A two-dimensional donor in a disc with a magnetic field: hypervirial bounds

In effective atomic units, H = ½(−i∇ + A)² − 1/r acts in the 2D continuum region r < 3, with ψ = 0 at r = 3. The vector potential A_φ = 0.25r describes a uniform field B = 0.5. States go as e^(imφ). Use moments of the density to locate E, the second level with m = 0, and its force on the wall at r = R = 3, meaning −∂E/∂R at fixed potential. Levels are counted within that sector.

Bounds, including intermediate ones, are rounded outwards (lower ones down, upper ones up). Gaps come from the printed numbers.

Here ½(m/r + A_φ)² = 0.03125r². With r = 3x and e = 18E, u = √r × (radial function) obeys −u″ + Qu = eu, where Q = −(1/4)/x² − 6/x + (81/16)x². Let ∫u² dx = 1 and w = u′(1)². For g(0) = 0, the commutator with g∂ + ∂g gives ⟨Dg⟩ = g(1)w, where Dg = ½g‴ + 2(e − Q)g′ − Q′g. So
  g = x: w = 2e + 6⟨1/x⟩ − (81/4)⟨x²⟩
  g = x²: w = 4e⟨x⟩ + ½⟨1/x⟩ + 18 − (243/8)⟨x³⟩
  g = x³: w = 6e⟨x²⟩ + 4 + 30⟨x⟩ − (81/2)⟨x⁴⟩
  g = x⁴: w = 8e⟨x³⟩ + (27/2)⟨x⟩ + 42⟨x²⟩ − (405/8)⟨x⁵⟩
  g = x⁵: w = 10e⟨x⁴⟩ + 32⟨x²⟩ + 54⟨x³⟩ − (243/4)⟨x⁶⟩
  g = x⁶: w = 12e⟨x⁵⟩ + (125/2)⟨x³⟩ + 66⟨x⁴⟩ − (567/8)⟨x⁷⟩
  g = x⁷: w = 14e⟨x⁶⟩ + 108⟨x⁴⟩ + 78⟨x⁵⟩ − 81⟨x⁸⟩
  g = x⁸: w = 16e⟨x⁷⟩ + (343/2)⟨x⁵⟩ + 90⟨x⁶⟩ − (729/8)⟨x⁹⟩
If Dg > 0 inside and g(1) ≤ 0, the two sides have opposite signs, so no level has that e. Dg is linear in e, so checking two energies excludes all between. The windows below are placed knowing the levels, from local-energy bounds.

g = −4x + 48x² − 250x³ + 781x⁴ − 1604x⁵ + 2169x⁶ − 1845x⁷ + 885x⁸ − 181x⁹ has g(1) = −1 and
  x·Dg = e(−8x + 192x² − 1500x³ + 6248x⁴ − 16040x⁵ + 26028x⁶ − 25830x⁷ + 14160x⁸ − 3258x⁹) − 136x + (6087/2)x² − 18445x³ + (94977/2)x⁴ − 45981x⁵ − (253365/8)x⁶ + 130757x⁷ − (1377519/8)x⁸ + 149445x⁹ − (645165/8)x¹⁰ + (73305/4)x¹¹.
At e = −23 that is 48x − (2745/2)x² + 16055x³ − (192431/2)x⁴ + 322939x⁵ − (5042517/8)x⁶ + 724847x⁷ − (3982959/8)x⁸ + 224379x⁹ − (645165/8)x¹⁰ + (73305/4)x¹¹, which stays above 0.24x on 0 < x < 1, coming closest near x = 0.29.
At e = −19 that is 16x − (1209/2)x² + 10055x³ − (142447/2)x⁴ + 258779x⁵ − (4209621/8)x⁶ + 621527x⁷ − (3529839/8)x⁸ + 211347x⁹ − (645165/8)x¹⁰ + (73305/4)x¹¹, which stays above 2.4x on 0 < x < 1, coming closest near x = 0.34.
This excludes −23 ≤ e ≤ −19.

g = −4x + 48x² − 190x³ + 375x⁴ − 406x⁵ + 228x⁶ − 51x⁷ has g(1) = 0 and
  x·Dg = e(−8x + 192x² − 1140x³ + 3000x⁴ − 4060x⁵ + 2736x⁶ − 714x⁷) + 104x − (1275/2)x² + 2839x³ − 9132x⁴ + 17235x⁵ − (183699/8)x⁶ + (49329/2)x⁷ − (32319/2)x⁸ + 4131x⁹.
At e = −12 that is 200x − (5883/2)x² + 16519x³ − 45132x⁴ + 65955x⁵ − (446355/8)x⁶ + (66465/2)x⁷ − (32319/2)x⁸ + 4131x⁹, which stays above 0.86x on 0 < x < 1, coming closest near x = 0.21.
At e = −9 that is 176x − (4731/2)x² + 13099x³ − 36132x⁴ + 53775x⁵ − (380691/8)x⁶ + (62181/2)x⁷ − (32319/2)x⁸ + 4131x⁹, which stays above 0.62x on 0 < x < 1, coming closest near x = 0.53.
This excludes −12 ≤ e ≤ −9.

g = −x + 12x² − 42x³ + 4x⁴ + 272x⁵ − 644x⁶ + 668x⁷ − 336x⁸ + 67x⁹ has g(1) = 0 and
  x·Dg = e(−2x + 48x² − 252x³ + 32x⁴ + 2720x⁵ − 7728x⁶ + 9352x⁷ − 5376x⁸ + 1206x⁹) + 48x − 1206x² + (35569/4)x³ − (51853/2)x⁴ + 31341x⁵ − (11445/2)x⁶ − 29612x⁷ + (104955/2)x⁸ − 54108x⁹ + 30618x¹⁰ − (27135/4)x¹¹.
At e = 19 that is 10x − 294x² + (16417/4)x³ − (50637/2)x⁴ + 83021x⁵ − (305109/2)x⁶ + 148076x⁷ − (99333/2)x⁸ − 31194x⁹ + 30618x¹⁰ − (27135/4)x¹¹, which stays above 0.66x on 0 < x < 1, coming closest near x = 0.66.
At e = 23 that is 2x − 102x² + (12385/4)x³ − (50381/2)x⁴ + 93901x⁵ − (366933/2)x⁶ + 185484x⁷ − (142341/2)x⁸ − 26370x⁹ + 30618x¹⁰ − (27135/4)x¹¹, which stays above x on 0 < x < 1, coming closest near x = 0.02.
This excludes 19 ≤ e ≤ 23.

Local-energy bounds show that the second level is the only one between e = −9 and 19, with the next Δ ≈ 40.9 higher. For each degree of g, linear programs extend chains of excluded windows inwards from those two values until the steps become small, each aimed part of the way to the known level and checked exactly. On what is left, any g with g(1) = 1 puts w between the extremes of Dg.
degree | new windows | e ≥ | e ≤ | gap/Δ | w ≥ | w ≤ | seconds
4 | 0 | −9 | 19 | 0.68 | – | – | 0.05
6 | 0 | −9 | 19 | 0.68 | – | – | 0.06
8 | 9 | 4 | 19 | 0.37 | 23 | 53 | 0.2
10 | 26 | 6.2 | 8.2 | 0.049 | 26.7 | 30.8 | 0.7
12 | 16 | 6.5 | 7.8 | 0.032 | 27.3 | 29.8 | 0.6
14 | 16 | 6.71 | 7.51 | 0.020 | 27.7 | 29.4 | 0.7
16 | 2 | 6.73 | 7.49 | 0.019 | 27.7 | 29.4 | 0.3
The best of these give 0.373 ≤ E ≤ 0.417, and the force w/(2R³) = w/54 lies between 0.512 and 0.545.

The eigenfunction has e ≈ 7.09, ⟨1/x⟩ ≈ 3.520, ⟨x⟩ ≈ 0.5433 and ⟨x²⟩ ≈ 0.3354 (uncertified), so the first relation reads w ≈ 14.18 + 21.12 − 6.79 ≈ 28.5.